Effective mass along ∇z from the ground state's density, in a tetragonal lattice with space group P4₁22

In the infinite continuum, H = −∇² + (∇²√ρ)/√ρ has ground state √ρ, where

ρ = 1 − 0.2 C₁ − 0.6 C₂
C₁ = cos x + cos y
C₂ = cos x sin y cos z − sin x cos y sin z

The coordinates are the phases of the reciprocal basis vectors, in which ∇² = ∂x² + ∂y² + 0.75∂z². For small k along ∇z the lowest band is φ|k|². Bound φ = m/m*, which is also a mean-field condensate's superfluid fraction at this density.

Bounds are rounded outwards (lower ones down, upper ones up). Percentages come from the printed numbers.

For periodic u, the state √ρ exp(iκ(z + u)) has energy κ²J, where J = ⟨ρ|∇(z + u)|²⟩ is a mean over the cell. The best u is exact to order κ², so φ = min J/0.75. Subdividing the cell proves 0.16 ≤ ρ ≤ 1.84, so φ ≥ 0.16. By Cauchy–Schwarz, any conserved current also gives a lower bound. A uniform one gives φ ≥ 1/⟨1/ρ⟩ ≥ 0.82, and straight streamlines (Leggett) the mean of each line's harmonic mean, φ ≥ 0.89. At fixed z, ρ averages to 1, so no u(z) improves on φ ≤ 1.

Any u has a residual r = ∇·ρ∇(z + u), and correcting it would lower J by exactly ⟨r (−∇·ρ∇)⁻¹ r⟩. Replacing ρ there by its extremes puts the minimum between J − R/0.16 and J − R/1.84, where R = ⟨r (−∇²)⁻¹ r⟩. These six waves are needed, with −∇²f = tf:

wave | t | mean square
f₁ = cos x sin y sin z + sin x cos y cos z | 2.75 | 1/4
f₂ = sin x cos z + sin y sin z | 1.75 | 1/2
f₃ = cos 2x sin y sin z + sin x cos 2y cos z | 5.75 | 1/4
f₄ = sin 2x cos y cos z + cos x sin 2y sin z | 5.75 | 1/4
f₅ = cos 2x sin 2z − cos 2y sin 2z | 7 | 1/2
f₆ = sin 2x sin 2y cos 2z | 11 | 1/8

∇z·∇C₁ = 0 and ∇z·∇C₂ = −0.75 f₁. So u = 0 has r = 0.45 f₁ and R = 0.45²×(1/4)/2.75 ≈ 0.01841, giving 0.846 ≤ φ ≤ 0.987, which gains nothing from below. Next vary u in f₁.

−∇·(C₁∇f₁) = (7/8) f₂ + (15/8) f₃ + (15/8) f₄
−∇·(C₂∇f₁) = (7/8) f₅ + (11/8) f₆

With coefficient c₁, J = 0.75 − 0.225 c₁ + 0.6875 c₁². Near its minimum, u = 0.16 f₁ has J ≈ 0.73160 and
r = 0.01 f₁ + 0.028 f₂ + 0.06 f₃ + 0.06 f₄ + 0.084 f₅ + 0.132 f₆.
Then R ≈ 0.00125 (its largest parts being 40% from f₅, 18% from f₂ and 16% from f₆), so 0.9650 ≤ φ ≤ 0.9746. The best u has the symmetry of ∇z·∇ρ, and all such waves up to a cutoff give:

symmetrized waves in u | J/0.75 ≤ | φ ≥ | φ ≤ | width/(1 − φ) | time
2 with t ≤ 2.75 | 0.9752 | 0.9659 | 0.9744 | 32% | 1 ms
6 with t ≤ 5 | 0.9752 | 0.9659 | 0.9744 | 32% | 1 ms
14 with t ≤ 8.75 | 0.9738 | 0.9712 | 0.9736 | 9.0% | 1 ms
31 with t ≤ 14 | 0.97339 | 0.97279 | 0.97334 | 2.1% | 6 ms
69 with t ≤ 24.75 | 0.973261 | 0.973196 | 0.973255 | 0.22% | 2 ms
154 with t ≤ 40.75 | 0.9732464 | 0.9732380 | 0.9732457 | 0.029% | 7 ms
345 with t ≤ 68.75 | 0.97324425 | 0.97324381 | 0.97324421 | 0.0015% | 16 ms

So 1.02749134 ≤ m*/m ≤ 1.02749177. Second order in ρ − 1 gives 1 − 0.01841/0.75, which is provably too high, by about 8.3% of 1 − φ. Along ∇x, φ lies in [0.9417, 0.9418], so that direction is heavier.

Changing the modulation gives:

ρ | second order | certified φ
1 − 0.1 C₁ − 0.3 C₂ | 0.9939 | [0.9937, 0.9938]
1 − 0.6 C₂ | 0.9755 | [0.9743, 0.9744]
1 − 0.2 C₁ | 1 | 1